Weighted clusters for the spin-1/2 XXZ model in a field on a bond-depleted face-centred cubic lattice, J = (1, 1, 1), Δ = 2, h = 2

Spins 1/2 sit on an infinite face-centred cubic lattice with 1/6 of its bonds removed. Its 3D cell has four sites (A1, A2, B1, B2), and B2(0,1,0) is B2 shifted by (0,1,0) cells. Each cell's 20 bonds form three symmetry classes:
class 1, J₁ = 1: A1–B2, A1–B2(0,1,0), A1–B2(0,0,1), A1–B2(1,0,1), A2–B1, A2–B1(0,−1,0), A2–B1(0,0,−1), A2–B1(−1,0,−1) (making separate nets)
class 2, J₂ = 1: A1–A2, A1–A2(−1,0,0), A1–A2(0,0,1), A1–A2(0,−1,1) (making a connected net)
class 3, J₃ = 1: A1–B1, A1–B1(−1,0,0), A1–B1(0,−1,0), A1–B1(−1,−1,0), A2–B2, A2–B2(1,0,0), A2–B2(0,1,0), A2–B2(1,1,0) (making sheets)
H = Σ J (SˣᵢSˣⱼ + SʸᵢSʸⱼ + Δ SᶻᵢSᶻⱼ) − h Σ Sᶻᵢ counts each bond once, with Δ = 2, h = 2 and ħ = 1. Bound the ground-state energy per site, e.

Bounds are rounded outwards (lower ones down, upper ones up), and the levels in the term-by-term sum down. Gaps and percentages come from the printed numbers.

Let t₁, t₂, t₃ be the means of ⟨SˣSˣ + SʸSʸ⟩ over each class, z₁, z₂, z₃ those of ⟨SᶻSᶻ⟩ over each class and m(A), m(B) those of ⟨Sᶻ⟩ over each letter's sites. Then e = 2t₁ + t₂ + 2t₃ + 4z₁ + 2z₂ + 4z₃ − m(A) − m(B). Let each bond take the field (1/6)|J| from an A site and 0.25 |J| from a B site. One bond splits by its total Sᶻ, with levels −0.5 ± √(0.5² + (1/24)²), 7/24, 17/24 in classes 1 and 3; −1, 0, 1/3, 2/3 in class 2. Term by term, e ≥ −4 × 1.0018 − 1 = −5.0072.

Any state bounds e from above. These repeat a unit along the given cell vectors, perhaps with commuting or disjoint gates on top, so that interval arithmetic can evaluate them on the infinite lattice.
optimized unit | repeated by | e ≤
four unentangled spins | (1,0,0) (0,1,0) (0,0,1) | −1.5 + 10⁻⁶
four spins with 20 commuting gates exp(−iθSᶻSᶻ), one a bond, in local axes | (1,0,0) (0,1,0) (0,0,1) | −1.5879
one 16-site cluster | (1,1,−1) (1,0,1) (1,−2,1) | −1.5457
one 16-site cluster joined by four 4-site gates | (1,0,1) (1,0,−1) (1,−2,1) | −1.5679

For Anderson's cluster bound, spread one cell's total couplings, 8 for t₁, 4 for t₂, 8 for t₃, 16 for z₁, 8 for z₂, 16 for z₃, −4 for m(A) and −4 for m(B), over the matching terms in a cluster, to make an operator W. Averaged over its symmetry copies, ⟨W⟩ = 4e in the ground state, so e ≥ λ/4 for its lowest eigenvalue λ. The weights can be tuned, and other terms added with weights that cancel over equivalent places, since neither changes that average. These are six of 50 clusters tried with tuned weights, each the best trade-off of bound and simplicity in its size range, except IV, picked as a weaker contrast:
I, B1 with four of its eight neighbours: B1, A1, A1(1,0,0), A2(0,0,1), A2(1,0,1)
II, B1 with five of its eight neighbours and one further site: B1, A2, A1, A1(1,0,0), A2(0,0,1), A2(1,0,1), B2(1,0,1)
III, B1 with its eight neighbours: B1, A1, A1(1,0,0), A1(0,1,0), A1(1,1,0), A2, A2(0,1,0), A2(0,0,1), A2(1,0,1)
IV, A1 with eight of its twelve neighbours: A1, A2, A2(−1,0,0), A2(0,0,1), A2(0,−1,1), B1, B1(−1,0,0), B1(0,−1,0), B1(−1,−1,0)
V, a class-3 bond with ten of its 16 neighbours: A1, B1, A1(1,1,0), A2, A2(0,0,1), B2(0,1,0), B2(1,0,1), A1(1,0,0), A1(0,1,0), A2(0,1,0), A2(1,0,1), B1(−1,−1,0)
VI, a class-3 bond with twelve of its 16 neighbours: A1, B1, A1(1,1,0), A2, A2(0,0,1), B2(0,1,0), B2(1,0,1), A1(1,0,0), A1(0,1,0), A2(0,1,0), A2(1,0,1), B1(−1,−1,0), B1(−1,0,0), B1(0,−1,0)

The table has certified lower bounds on e, with the number of free weights in brackets. The gap is from a row's best bound to the best trial state's energy, relative to that energy's magnitude, 1.5879.
cluster | sites | bonds by class | equal weights | tuned weights | added pair terms | added three-site terms | gap | seconds
I | 5 | 2+2+2 | −1.9143 | −1.9143 (1) | −1.9143 (3) | −1.9143 (7) | 21% | 0.2
II | 7 | 5+4+4 | −2.0723 | −1.7950 (11) | −1.7950 (13) | −1.7917 (41) | 13% | 0.7
III | 9 | 4+8+4 | −1.6862 | −1.6862 (1) | −1.6862 (3) | −1.6862 (7) | 6.2% | 1
IV | 9 | 8+4+4 | −1.9091 | −1.8736 (1) | none free | none free | 18% | 1
V | 12 | 8+8+9 | −1.8722 | −1.6499 (28) | −1.6474 (48) | not run | 3.7% | 12
VI | 14 | 10+8+13 | −1.9544 | −1.6333 (35) | −1.6301 (71) | not run | 2.7% | 80
On VI, tuned weights close 88% of the gap from −1.9544 and added pair terms 0.87%. The 7 sites of II beat the 9 of IV by 0.0819.

Number the sites of III from 1 to 9. Equal weights put 2 for t₁ on 1–6, 1–7, 1–8, 1–9; 0.5 for t₂ on 2–6, 2–8, 3–6, 3–9, 4–7, 4–8, 5–7, 5–9; 2 for t₃ on 1–2, 1–3, 1–4, 1–5; 4 for z₁ on 1–6, 1–7, 1–8, 1–9; 1 for z₂ on 2–6, 2–8, 3–6, 3–9, 4–7, 4–8, 5–7, 5–9; 4 for z₃ on 1–2, 1–3, 1–4, 1–5; −0.5 for m(A) on 2, 3, 4, 5, 6, 7, 8, 9; −4 for m(B) on 1. For total Sᶻ = 3/2, 5/2, 7/2, 9/2, W's lowest levels are −5.2555, −5.8730, −6.7446, 6.0000, and no other sector goes below the least of them. Interval Cholesky factorization proves W ≥ −6.7446, so e ≥ −1.6862.

The best lower bound is the table's entry for VI with added pair terms, whose certificate isn't printed. So −1.6301 ≤ e ≤ −1.5879, which is 0.0879 to 0.1301 below the unentangled state's −1.5.
uncertified mean | optimum of cluster VI | best trial state | difference × coefficient in e
t₁ | −0.0734 | −0.0426 | 0.0616
t₂ | 0.0025 | 0.0073 | 0.0048
t₃ | −0.0625 | −0.0426 | 0.0398
z₁ | −0.2213 | −0.2369 | −0.0624
z₂ | 0.2177 | 0.2352 | 0.0350
z₃ | −0.2198 | −0.2369 | −0.0684
m(A) | 0.3001 | −0.4849 | 0.7850
m(B) | −0.2684 | 0.4849 | −0.7533
The last column adds up to 0.0421, which differs from cluster VI's gap of 0.0422 owing to rounding.

Retuning cluster V, without added terms, at other values of h gives these bounds, beside some of its uncertified means:
h | e ≥ | m(A) | m(B)
0.5 | −1.6290 | 0.46 | −0.44
1 | −1.6339 | 0.42 | −0.40
1.5 | −1.6408 | 0.36 | −0.33
2.5 | −1.6622 | 0.33 | −0.27
3 | −1.6864 | 0.05 | 0.12
4 | −1.8013 | −0.14 | 0.48
Used as a trial state at another h, the original ground state has energy e + (−0.5 m(A) − 0.5 m(B))(h − 2), which can't be below that row's bound. Since e ≤ −1.5879, h = 3 gives 0.5 m(A) + 0.5 m(B) ≤ (−1.6864 + 1.5879)/(−1) ≤ 0.099 and h = 0.5 gives 0.5 m(A) + 0.5 m(B) ≥ (−1.6290 + 1.5879)/1.5 ≥ −0.028.